Weighted Anderson clusters for a spin-(½, 1, ½, ½) Heisenberg strip with four sites, one triangle and one pendant spin per cell

Each cell n ∈ ℤ has spins aₙ, bₙ, cₙ and dₙ of lengths ½, 1, ½ and ½ (ħ = 1), and

H = Σₙ [aₙ·bₙ + aₙ·cₙ + bₙ·cₙ + cₙ·dₙ + cₙ·aₙ₊₁].

Bound the ground-state energy per cell, e, by sharing each coupling among its copies in a finite cluster, equally and then optimally.

Gaps come from the printed, rounded bounds.

If the translates of K add up to H, then e is at least K's lowest level. All bounds are verified and rounded outwards. On the consecutive sites a₁, b₁, c₁, d₁, a₂ (written a₁…a₂), equal shares give

K = a₁·b₁ + a₁·c₁ + b₁·c₁ + c₁·d₁ + c₁·a₂.

The sectors of K begin at −1.75 for total spin 0 (3 multiplets), −2.25 for 1 (6), −1.25 for 2 (4) and 1.75 for 3 (1). So e ≥ −2.25.

On a₁…b₂, equal shares give

K = (1/2) (a₁·b₁ + a₂·b₂) + a₁·c₁ + b₁·c₁ + c₁·d₁ + c₁·a₂.

The sectors of K begin at −(9 + √73)/8 ≈ −2.1930005 for total spin 0 (6 multiplets), −2.105 for 1 (13), −1.815 for 2 (11), −1.273 for 3 (5) and 1.75 for 4 (1). So e ≥ −2.19301.

The lowest multiplet has ⟨a₁·b₁⟩ = −1.00 and ⟨a₂·b₂⟩ = −0.92. To first order, moving part of a positive coupling to a copy with a higher mean raises the level. Optimizing and rounding gives

K = 0.325 a₁·b₁ + 0.675 a₂·b₂ + a₁·c₁ + b₁·c₁ + c₁·d₁ + c₁·a₂.

The sectors of K begin at −2.181 for total spin 0, −2.179 for 1, −2.058 for 2, −1.285 for 3 and 1.75 for 4. So e ≥ −2.181.

Matrix-product states of bond dimension χ give e ≤ −2.086 (χ = 2), −2.121 (χ = 4), −2.130 (χ = 8) and −2.131 (χ = 16 to 48). For 11 of the 26 clusters tried, picked by their results, the table has the lower bound with equal shares, that level's total spin, and the bound with optimized shares. A gap is the distance to −2.131 as a fraction of |e| ≈ 2.131.

cluster | spins | states | equal shares | total spin | gap | optimized | gap | time
a₁…a₂ | 5 | 48 | −2.25 | 1 | 5.6% | −2.25 | 5.6% | 0.01 s
a₁…b₂ | 6 | 144 | −2.19301 | 0 | 2.9% | −2.181 | 2.3% | 0.02 s
c₁…a₃ | 7 | 192 | −2.303 | 1 | 8.1% | −2.170 | 1.8% | 0.05 s
a₁…c₂ | 7 | 288 | −2.346 | ½ | 10% | −2.156 | 1.2% | 0.05 s
b₁…d₂ | 7 | 288 | −2.248 | ½ | 5.5% | −2.197 | 3.1% | 0.05 s
d₁…b₃ | 7 | 288 | −2.19301 | ½ | 2.9% | −2.181 | 2.3% | 0.02 s
a₁…d₂ | 8 | 576 | −2.255 | 0 | 5.8% | −2.156 | 1.2% | 0.1 s
c₁…c₃ | 9 | 1152 | −2.361 | ½ | 11% | −2.151 | 0.94% | 0.09 s
a₁…b₃ | 10 | 3456 | −2.163 | ½ | 1.5% | −2.144 | 0.61% | 0.2 s
a₁…c₃ | 11 | 6912 | −2.269 | 0 | 6.5% | −2.144 | 0.61% | 1 s
a₁…d₃ | 12 | 13824 | −2.190 | ½ | 2.8% | −2.142 | 0.52% | 0.8 s

So −2.142 ≤ e ≤ −2.131. The lower bound comes from the row a₁…d₃, by a separate certificate that is not printed. Optimized, a₁…c₂ already beats the −2.163 of ten spins with equal shares. The cluster b₁…d₂, which cuts a₁·b₁, a₁·c₁ on the left and c₂·a₃ on the right, leaves an optimized gap of 0.066, which is 2.6 times the 0.025 of a₁…c₂, which cuts c₀·a₁ on the left and c₂·d₂, c₂·a₃ on the right.

On a₁…d₃, the rounded shares below, listed from left to right, prove e ≥ −2.143. This cluster's −2.142 in the table above uses the shares before rounding. At the optimum, some state of the lowest level gives all copies of a term one mean. The means are uncertified.

term | copies' means at equal shares | new shares | common mean at the optimum | trial state
aₙ·bₙ | −1.00, −0.86, −0.85 | 0.11, 0.56, 0.33 | −0.933 | −0.935
aₙ·cₙ | 0.14, 0.14, 0.15 | 0.34, 0.55, 0.11 | 0.157 | 0.155
bₙ·cₙ | −0.58, −0.59, −0.67 | 0.4, 0.54, 0.06 | −0.631 | −0.627
cₙ·dₙ | −0.43, −0.45, −0.52 | 0.45, 0.52, 0.03 | −0.482 | −0.485
cₙ·aₙ₊₁ | −0.35, −0.35 | 0.51, 0.49 | −0.252 | −0.240

Periodic rings have the uncertified energies per cell −2.1545 for 2 cells (below [−2.142, −2.131]) and −2.1162 for 3 (above).

With coupling J on cₙ·aₙ₊₁, the cluster a₁…b₂ has these rounded best shares. The upper bounds use χ ≤ 16.

J | equal-share bound | shares of aₙ·bₙ | e ≥ | e ≤
0.25 | −2.028 | 0.35, 0.65 | −2.027 | −2.013
0.5 | −2.06801 | 0.34, 0.66 | −2.066 | −2.039
1.5 | −2.375 | 0.31, 0.69 | −2.347 | −2.278
2 | −2.607 | 0.3, 0.7 | −2.558 | −2.476